A ground-state bootstrap for the transverse-field Ising chain

Each site n ∈ ℤ has a spin ½, with Pauli matrices Xₙ, Yₙ, Zₙ, and

H = Σₙ [−XₙXₙ₊₁ − 2 Zₙ].

Without a trial state, bound ⟨XₙXₙ₊₂⟩ and the energy per site, e, in every translation-invariant ground state.

Bounds are rounded outwards (lower ones down, upper ones up). Widths and percentages come from the printed bounds.

A ground state is stationary and no local operator A can lower its energy, so ⟨[H, A]⟩ = 0 and ⟨A†[H, A]⟩ ≥ 0. Here

[H, Xₙ] = 2i(−2Yₙ),
[H, Yₙ] = 2i(2Xₙ − Xₙ₋₁Zₙ − ZₙXₙ₊₁),
[H, Zₙ] = 2i(Xₙ₋₁Yₙ + YₙXₙ₊₁).

A semidefinite program over locally translation-invariant density matrices on three spins gives only ⟨XₙXₙ₊₂⟩ ≥ −1. Each line adds one equation, or the real part of one inequality, rescaled and with its strings translated to the origin. It was picked for its gain and brevity, from up to 12 violated ones tried at that step. Its value at the previous optimum and the program's new bound follow.
- A = 2X₁Z₂ + 2iY₁Z₂ + iZ₁Y₂: ⟨10Z₁ + 7X₁X₂ − 2Y₁Y₂ + 4X₁X₃ − X₁Z₂X₃ − 4Z₁X₂X₃⟩ ≥ 8 (was −4.00), and now ⟨XₙXₙ₊₂⟩ ≥ −0.426.
- A = X₁X₂ + Y₁Y₂ − Z₁Z₂: ⟨X₁X₂ + X₁X₃⟩ ≥ 0 (was −0.30), and now ⟨XₙXₙ₊₂⟩ ≥ −0.324.
- A = X₁Y₂: ⟨Z₁ − 2X₁X₂ + 2Y₁Y₂ + X₁Z₂X₃⟩ = 0 (was −1.58), and now ⟨XₙXₙ₊₂⟩ ≥ −0.236.
- A = 2X₁ + 2iY₁ + iZ₁Y₂: ⟨8Z₁ + 3X₁X₂ − 2Y₁Y₂ + X₁Z₂X₃⟩ ≥ 8 (was 6.82), and now ⟨XₙXₙ₊₂⟩ ≥ −0.193.

Starting afresh from ⟨XₙXₙ₊₂⟩ ≤ 1:
- A = 2X₁ + 2iY₁ − Z₁X₂: ⟨10Z₁ + 7X₁X₂ + 2Y₁Y₂ − 2X₁X₃ + X₁Z₂X₃⟩ ≥ 10 (was −2.00), and now ⟨XₙXₙ₊₂⟩ ≤ 0.591.
- A = X₁Y₂: ⟨Z₁ − 2X₁X₂ + 2Y₁Y₂ + X₁Z₂X₃⟩ = 0 (was −0.75), and now ⟨XₙXₙ₊₂⟩ ≤ 0.540.
- A = X₁X₂ + Y₁Y₂ + Z₁Z₂: ⟨X₁X₂ − X₁X₃⟩ ≥ 0 (was −0.08), and now ⟨XₙXₙ₊₂⟩ ≤ 0.497.
- A = X₁ + 2Z₁X₂ + 2iZ₁Y₂: ⟨8Z₁ + 6X₁X₂ − 2Y₁Y₂ − 4X₁X₂Z₃ − X₁Z₂X₃⟩ ≥ 8 (was 7.05), and now ⟨XₙXₙ₊₂⟩ ≤ 0.398.

Starting afresh from e ≤ 2.155:
- A = Z₁ − 2X₁X₂ − 2iY₁X₂: ⟨17Z₁ + 7X₁X₂ − 2Y₁Y₂ − 8Z₁Z₂ − 2X₁X₃ + X₁Z₂X₃⟩ ≥ 10 (was −26.50), and now e ≤ −0.566.
- A = 2X₂ + iY₂ + iZ₁Y₂: ⟨2Z₁ + 2X₁X₂ + 2Z₁Z₂ + Z₁X₂X₃⟩ ≥ 4 (was −0.36), and now e ≤ −1.714.
- A = X₁Y₂: ⟨Z₁ − 2X₁X₂ + 2Y₁Y₂ + X₁Z₂X₃⟩ = 0 (was −1.77), and now e ≤ −1.849.

The state may be averaged over complex conjugation and over the Pauli strings that commute with H, which settles many equations. With the remaining ones that fit the window (for single strings A within it), and the inequalities of all A on k adjacent spins, the bounds are as follows. Widths are those of e, relative to the estimate |e| ≈ 2.12708 from the trial state below.

spins | k | equations | ⟨XₙXₙ₊₂⟩ | e | width / |e| | time
3 | 2 | 2 | −0.171 to 0.392 | −2.155 to −2.061 | 4.4% | 0.06 s
4 | 3 | 12 | −0.001 to 0.190 | −2.136 to −2.118 | 0.85% | 0.2 s
5 | 3 | 56 | 0.057 to 0.137 | −2.1302 to −2.1239 | 0.30% | 0.6 s
6 | 3 | 240 | 0.080 to 0.116 | −2.1283 to −2.1259 | 0.11% | 11 s

A matrix-product state of bond dimension 8 has ⟨XₙXₙ₊₂⟩ = 0.0982 and proves e ≤ −2.12708. On six spins:

conditions | ⟨XₙXₙ₊₂⟩
equations only | −0.623 to 0.555
equations, k = 1 | 0.020 to 0.246
equations, k = 2 | 0.050 to 0.173
equations, k = 3 | 0.080 to 0.116
e ≤ −2.12708 only | 0.081 to 0.151
equations, k = 3, e ≤ −2.12708 | 0.096 to 0.116

The interval from commutators, of width 0.036, is 1.9 times narrower than the one from the trial energy, of width 0.070. On six spins positivity alone gives e ≥ −2.1283, and commutators add nothing to these digits. Without a trial state, the best bounds are 0.080 ≤ ⟨XₙXₙ₊₂⟩ ≤ 0.116 and −2.1283 ≤ e ≤ −2.1259. They come from the first table's row for six spins. The programs' certificates are not printed.